Weighted Anderson clusters for the spin-(3/2, ½) Heisenberg cross-coupled ladder

Each cell n ∈ ℤ has spins aₙ and bₙ of lengths 3/2 and ½ (ħ = 1), and

H = Σₙ [aₙ·aₙ₊₁ + bₙ·bₙ₊₁ + 0.5 aₙ·bₙ + 0.25 (aₙ·bₙ₊₁ + bₙ·aₙ₊₁)].

Bound the ground-state energy per cell, e, by sharing each coupling among its copies in a finite cluster, equally and then optimally.

Gaps come from the printed, rounded bounds.

If the translates of K add up to H, then e is at least K's lowest level. All bounds are verified and rounded outwards. On the consecutive sites a₁, b₁, a₂, b₂ (written a₁…b₂), equal shares give

K = a₁·a₂ + b₁·b₂ + (1/4) (a₁·b₁ + a₂·b₂ + a₁·b₂ + b₁·a₂).

For total spin 0, with a₁ + b₁ of length 1 or 2, the matrix is [[−57/16, −3√15/16], [−3√15/16, −63/16]]. The sectors of K begin at −4.5 for total spin 0 (2 multiplets), −3.5 for 1 (4), −2.25 for 2 (4), 0 for 3 (3) and 3.25 for 4 (1). So e ≥ −4.5.

On a₁…b₃, equal shares give

K = (1/2) (a₁·a₂ + a₂·a₃ + b₁·b₂ + b₂·b₃) + (1/6) (a₁·b₁ + a₂·b₂ + a₃·b₃) + (1/8) (a₁·b₂ + a₂·b₃ + b₁·a₂ + b₂·a₃).

The lowest sectors of K begin at −3.061 for total spin 0 (8 multiplets), −3.5681 for 1 (21), −3.471 for 2 (25) and −2.594 for 3 (20). So e ≥ −3.569.

The lowest multiplet has ⟨a₁·b₁⟩ = −0.71, ⟨a₂·b₂⟩ = −0.23 and ⟨a₃·b₃⟩ = −0.71; ⟨a₁·b₂⟩ = 0.29 and ⟨a₂·b₃⟩ = 0.48; ⟨b₁·a₂⟩ = 0.48 and ⟨b₂·a₃⟩ = 0.29. To first order, moving part of a positive coupling to a copy with a higher mean raises the level, though the joint optimum need not follow this for every copy. Optimizing and rounding gives

K = 0.5 a₁·a₂ + 0.5 a₂·a₃ + 0.5 b₁·b₂ + 0.5 b₂·b₃ + 0.1 a₁·b₁ + 0.3 a₂·b₂ + 0.1 a₃·b₃ + 0.1 a₁·b₂ + 0.15 a₂·b₃ + 0.1 b₁·a₂ + 0.15 b₂·a₃.

The lowest sectors of K begin at −2.818 for total spin 0, −3.511 for 1, −3.505 for 2 and −2.780 for 3. So e ≥ −3.511. This cluster's −3.507 in the table below uses the shares before rounding.

Matrix-product states of bond dimension χ give e ≤ −2.992 (χ = 2), −3.164 (χ = 4), −3.245 (χ = 8), −3.267 (χ = 16), −3.277 (χ = 32) and −3.279 (χ = 48). For 7 of the 11 clusters tried, picked by their results, the table has the lower bound with equal shares, that level's total spin, and the bound with optimized shares. A gap is the distance to −3.279 as a fraction of |e| ≈ 3.279.

cluster | spins | states | equal shares | total spin | gap | optimized | gap | time
a₁…b₂ | 4 | 64 | −4.5 | 0 | 37% | −4.5 | 37% | 0.01 s
a₁…a₃ | 5 | 256 | −3.754 | 3/2 | 14% | −3.75 | 14% | 0.03 s
a₁…b₃ | 6 | 512 | −3.569 | 1 | 8.8% | −3.507 | 7.0% | 0.03 s
a₁…a₄ | 7 | 2048 | −3.580 | ½ | 9.2% | −3.507 | 7.0% | 0.2 s
b₁…a₅ | 8 | 4096 | −3.614 | 0 | 10% | −3.507 | 7.0% | 0.6 s
b₁…b₅ | 9 | 8192 | −3.557 | ½ | 8.5% | −3.474 | 5.9% | 1 s
a₁…a₅ | 9 | 16384 | −3.480 | 3/2 | 6.1% | −3.406 | 3.9% | 2 s

So −3.406 ≤ e ≤ −3.279. The lower bound comes from the row a₁…a₅, whose shares are listed below. On a₁…a₄ optimizing gains 0.073. With the rest kept equal, reweighting aₙ·aₙ₊₁ and bₙ·bₙ₊₁ alone recovers 79% of the unrounded gain; aₙ·bₙ alone, 14%; aₙ·bₙ₊₁ and bₙ·aₙ₊₁ alone, 13% (separate gains need not add up).

On a₁…a₅, the rounded shares below, listed from left to right, prove e ≥ −3.406. At the optimum, some state of the lowest level gives all copies of a term one mean. The means are uncertified.

term | copies' means at equal shares | new shares | common mean at the optimum | trial state
aₙ·aₙ₊₁ | −3.11, −2.73, −2.74, −3.11 | 0.17, 0.33, 0.33, 0.17 | −2.894 | −2.815
bₙ·bₙ₊₁ | −0.67, −0.25, −0.68 | 0.26, 0.49, 0.25 | −0.497 | −0.436
aₙ·bₙ | −0.24, −0.16, 0.01, −0.02 | 0.04, 0.16, 0.2, 0.1 | −0.076 | −0.323
aₙ·bₙ₊₁ | 0.19, −0.05, 0.01 | 0.06, 0.1, 0.09 | 0.045 | 0.267
bₙ·aₙ₊₁ | 0.17, 0.10, 0.001, −0.04 | 0.04, 0.1, 0.1, 0.01 | 0.046 | 0.267

Periodic rings have the uncertified energies per cell −3.5060 for 4 cells (below [−3.406, −3.279]) and −2.9638 for 5 (above).

With coupling J on aₙ·bₙ₊₁ and bₙ·aₙ₊₁, the cluster a₁…b₃ has these rounded best shares. The upper bounds use χ ≤ 16.

J | equal-share bound | shares of aₙ·aₙ₊₁ | bₙ·bₙ₊₁ | aₙ·bₙ | aₙ·bₙ₊₁ | bₙ·aₙ₊₁ | e ≥ | e ≤
0.125 | −3.688 | 0.5, 0.5 | 0.5, 0.5 | 0, 0.5, 0 | 0, 0.125 | 0, 0.125 | −3.604 | −3.390
0.375 | −3.593 | 0.5, 0.5 | 0.5, 0.5 | 0.24, 0.02, 0.24 | 0.14, 0.235 | 0.24, 0.135 | −3.580 | −3.371
0.5 | −3.763 | 0.5, 0.5 | 0.5, 0.5 | 0.34, −0.18, 0.34 | 0.18, 0.32 | 0.32, 0.18 | −3.747 | −3.542
0.75 | −4.171 | 0.5, 0.5 | 0.5, 0.5 | 0.44, −0.38, 0.44 | 0.32, 0.43 | 0.43, 0.32 | −4.167 | −3.944